Building a superpotential for a spiked oscillator, one function at a time

In the continuum in three dimensions, H = −∇² + V(r) (ħ = 1, mass ½), with V(r) = r² + 10/r³. Bound the lowest level E with ℓ = 0 and with ℓ = 1 by factorizing H. Errors are relative to the kinetic energy.

Bounds are rounded outwards (lower ones down, upper ones up). Errors come from the printed numbers, unless stated otherwise.

For ℓ = 0 and any φ(r), let A = d/dr − 1/r + φ. On reduced radial functions H = A†A + L, where L = V + φ′ + 2φ/r − φ², so E ≥ inf L (Barta), as A†A ≥ 0. If the solution of Au = 0 has a finite norm and energy, it gives the upper bound ⟨L⟩. Maximizing inf L is a convex problem. Of 34 candidate terms, each step adds the one that does best and can be rounded and proved in interval arithmetic, with near ties going to the shorter formula. A few of the others, picked by rank, are compared with it, using unrounded and uncertified optima. The tables give each step's bounds, L at a few radii, and the time to round and prove the lower bound. Errors are measured from the middle of the node count's interval.

1. Alone, r leaves an error of 134%. Using r/√(25 + r²) instead would make it about the same, and using r/(25 + r²) instead would make it 1.1 times as large. With φ = 0.5r, L = 10/r³ + 1.5 + 0.75r² ≥ 5.64, tightest at r ≈ 1.8.
2. Adding 1/r^(3/2) removes 95% of the error. That gain would be 99% as large with e^(−r), 66% with r e^(−r²) and 19% with √r. With φ = 0.9r − 3.05/r^(3/2), L = 0.6975/r³ − 1.525/r^(5/2) + 5.49/√r + 2.7 + 0.19r² ≥ 7.159, tightest at r ≈ 2.0. Here u = r exp(−6.1/√r − 0.45r²).
3. Adding r/(4 + r²) removes 98% of the error. That gain would be 99% as large with e^(−0.2r), 93% with 1/r and 53% with √r. With φ = 0.989r − 3.0356/r^(3/2) − 0.728r/(4 + r²), L = 0.78513264/r³ − 1.5178/r^(5/2) + 6.0044168/√r + 2.967 + 0.021879r² − 4.4198336/(√r (4 + r²)) − 2.184/(4 + r²) + 1.439984r²/(4 + r²) + 0.926016r²/(4 + r²)² ≥ 7.2437, tightest at r ≈ 1.8.
4. Adding a constant removes 90% of the error. That gain would be about as large with r e^(−r²). With φ = 0.9985r − 3.004/r^(3/2) − 0.4846r/(4 + r²) − 0.09145, φ′ = 0.9985 + 4.506/r^(5/2) + 0.4846(2 + r)(r − 2)/(4 + r²)² and L ≥ 7.2455, tightest at r ≈ 1.0, 1.6 and 2.6.

A validated node count gives 7.24569855 < E < 7.24569856, with a kinetic energy near 1.20.
step | lower | error | upper | error | L(0.9) | L(1.5) | L(1.9) | L(2.5) | L(3) | time
1 | 5.64 | 134% | ∞ | – | 15.82 | 6.15 | 5.67 | 6.83 | 8.62 | 4 ms
2 | 7.159 | 7.2% | 7.2474 | 0.14% | 7.613 | 7.263 | 7.164 | 7.250 | 7.508 | 20 ms
3 | 7.2437 | 0.17% | 7.2456998 | 0.00010% | 7.2680 | 7.2455 | 7.2440 | 7.2453 | 7.2442 | 40 ms
4 | 7.2455 | 0.017% | 7.24569876 | 0.000017% | 7.24667 | 7.24555 | 7.24559 | 7.24552 | 7.24610 | 80 ms

Refitting without one term multiplies the final unrounded error by 5100 (r), 4000 (1/r^(3/2)), 48 (r/(4 + r²)) and 10 (a constant). At step 4 the dual optimum (uncertified), the lowest-energy distribution that these terms can't rule out, puts probabilities 0.056, 0.557 and 0.387 at r ≈ 1.02, 1.68 and 2.53. Its ⟨r⟩ ≈ 1.97 and ⟨V⟩ ≈ 6.05 compare with the true 1.97 and 6.05.

For ℓ = 1, L = V + φ′ + 4φ/r − φ².

1. Alone, r leaves an error of 61%. Using r/√(25 + r²) instead would make it 1.1 times as large, and using r/(25 + r²) instead would make it 1.2 times as large. With φ = 0.7r, L = 10/r³ + 3.5 + 0.51r² ≥ 6.78, tightest at r ≈ 2.0. Here u = r² exp(−0.35r²).
2. Adding 1/r^(3/2) removes 99% of the error. That gain would be 94% as large with e^(−r). With φ = 0.963r − 2.381/r^(3/2), L = 4.330839/r³ − 5.9525/r^(5/2) + 4.585806/√r + 4.815 + 0.072631r² ≥ 7.835, tightest at r ≈ 2.2. Here u = r² exp(−4.762/√r − 0.4815r²).
3. Adding r e^(−r²) removes 72% of the error. That gain would be 88% as large with r/√(4 + r²). With φ = 0.971r − 2.434/r^(3/2) + 0.11r e^(−r²), L = 4.075644/r³ − 6.085/r^(5/2) + 4.726828/√r + 4.855 + 0.057159r² + 0.53548e^(−r²)/√r + 0.55e^(−r²) − 0.43362r²e^(−r²) − 0.0121r²e^(−2r²) ≥ 7.8432, tightest at r ≈ 1.6 and 2.4.

A validated node count gives 7.8464571 < E < 7.8464572, with a kinetic energy near 1.76.
step | lower | error | upper | error | L(1) | L(1.5) | L(2) | L(2.5) | L(3) | time
1 | 6.78 | 61% | 9.73 | 107% | 14.01 | 7.61 | 6.79 | 7.33 | 8.46 | 4 ms
2 | 7.835 | 0.65% | 7.846532 | 0.0043% | 7.852 | 7.846 | 7.837 | 7.844 | 7.895 | 20 ms
3 | 7.8432 | 0.19% | 7.846471 | 0.00079% | 7.8678 | 7.8434 | 7.8450 | 7.8433 | 7.8587 | 60 ms

At step 3 the dual optimum (uncertified), the lowest-energy distribution that these terms can't rule out, puts probabilities 0.43 and 0.57 at r ≈ 1.47 and 2.45. Its ⟨r⟩ ≈ 2.03 and ⟨V⟩ ≈ 6.09 compare with the true 2.03 and 6.09.

These factorizations alone put the excitation energy between 0.5975 and 0.6010.